Frustrating spins 2 and 7/2 on an octahedron

Sites 1, 2, 4, 5 have spin s = 2; sites 3, 6 have spin s = 7/2. H = Σ J Sᵢ·Sⱼ over 12 bonds:
J = 1 on 1–3, 2–3, 2–6, 3–4, 4–6, 5–6
J = −1 on 1–2, 1–4, 1–5, 2–5, 4–5
J = x on 3–6
As x rises from 0, bound the first point x* at which the ground state's total spin changes.

Bounds are rounded outwards (lower ones down, upper ones up), and the intercepts and slopes of the states' lines are rounded up. Percentages come from the printed bounds.

Write H = A + xB. For x ≤ 0, Lieb–Mattis applies to the sublattices {1,2,4,5} and {3,6}, of spins 4×2 = 8 and 2×7/2 = 7, so S = 1. Let E be the lowest energy with S = 1, and F that of the other 15 sectors. Certified diagonalization (0.4 s) gives, at x = 0:
S | multiplets | energy ≥ | slope ⟨B⟩ ≤
0 | 84 | −56.882 | 11.855
1 | 240 | −67.744 | 12.061
2 | 366 | −66.290 | 12.072
3 | 450 | −64.106 | 12.087
4 | 485 | −61.189 | 12.105
The 11 sectors left out have energy ≥ −57.534.

Split B into solvable pieces:
  S₃·S₆ ≥ −(7/2)×(7/2 + 1) = −15.75
So B ≥ −15.75. By Weyl, F ≥ −66.29 − 15.75x while E's state at x = 0 gives E ≤ −67.743 + 12.061x, so x* ≥ 1.453/27.811 ≥ 0.0522.

E and F are concave, so they lie above their chords and below their states' lines ⟨A⟩ + x⟨B⟩. The spin holds while one of E's lines is under F's chords, and has changed once one of F's lines is under E's chords. A coarse scan first finds the spin changed at x = 1, so start there.
x = 1: E ≥ −55.825 with line −67.494 + 11.671x, and F ≥ −56.661 (S = 2) with line −61.14 + 4.481x.
  −67.743 + 12.061x minus F's chord is −1.453 at 0 and 0.979 at 1, so x* ≥ 1×1.453/2.432 ≥ 0.59.
  −61.14 + 4.481x minus E's chord is 6.604 at 0 and −0.834 at 1, so x* ≤ 1×6.604/7.438 ≤ 0.89.
x = 0.7: E ≥ −59.358 with line −67.663 + 11.866x, and F ≥ −58.039 (S = 2) with line −61.322 + 4.691x.
  [0, 0.7] is safe: at worst, at 0.7, −59.356 < −58.039.
  −67.494 + 11.671x minus F's chord is −1.2853 at 0.7 and 0.838 at 1, so x* ≥ 0.7 + 0.3×1.2853/2.1233 ≥ 0.8815.
  −61.14 + 4.481x minus E's chord is 1.3547 at 0.7 and −0.834 at 1, so x* ≤ 0.7 + 0.3×1.3547/2.1887 ≤ 0.8857.
x = 0.888: E ≥ −57.1367 with line −67.5776 + 11.758x, and F ≥ −57.1675 (S = 2) with line −61.2263 + 4.5709x.
  −67.5776 + 11.758x minus F's chord is −1.308 at 0.7 and 0.031004 at 0.888, so x* ≥ 0.7 + 0.188×1.308/1.339004 ≥ 0.8836.
  −61.2263 + 4.5709x minus E's chord is 1.33133 at 0.7 and −0.0306408 at 0.888, so x* ≤ 0.7 + 0.188×1.33133/1.3619708 ≤ 0.8838.

So 0.8836 ≤ x* ≤ 0.8838. The width is 0.023% of the lower end, and Weyl's bound reached 5.9% of that end. To first order in x, S = 0 would cross at (−56.882 + 67.744)/(12.061 − 11.855) ≈ 52.7. Classical spins start to cant near 0.770. Further diagonalization finds a ground state with S = 2 at x = 0.886 and 1; S = 4 at x = 1.5; S = 5 at x = 2; S = 6 at x = 3; S = 7 at x = 5; S = 8 at x = 10.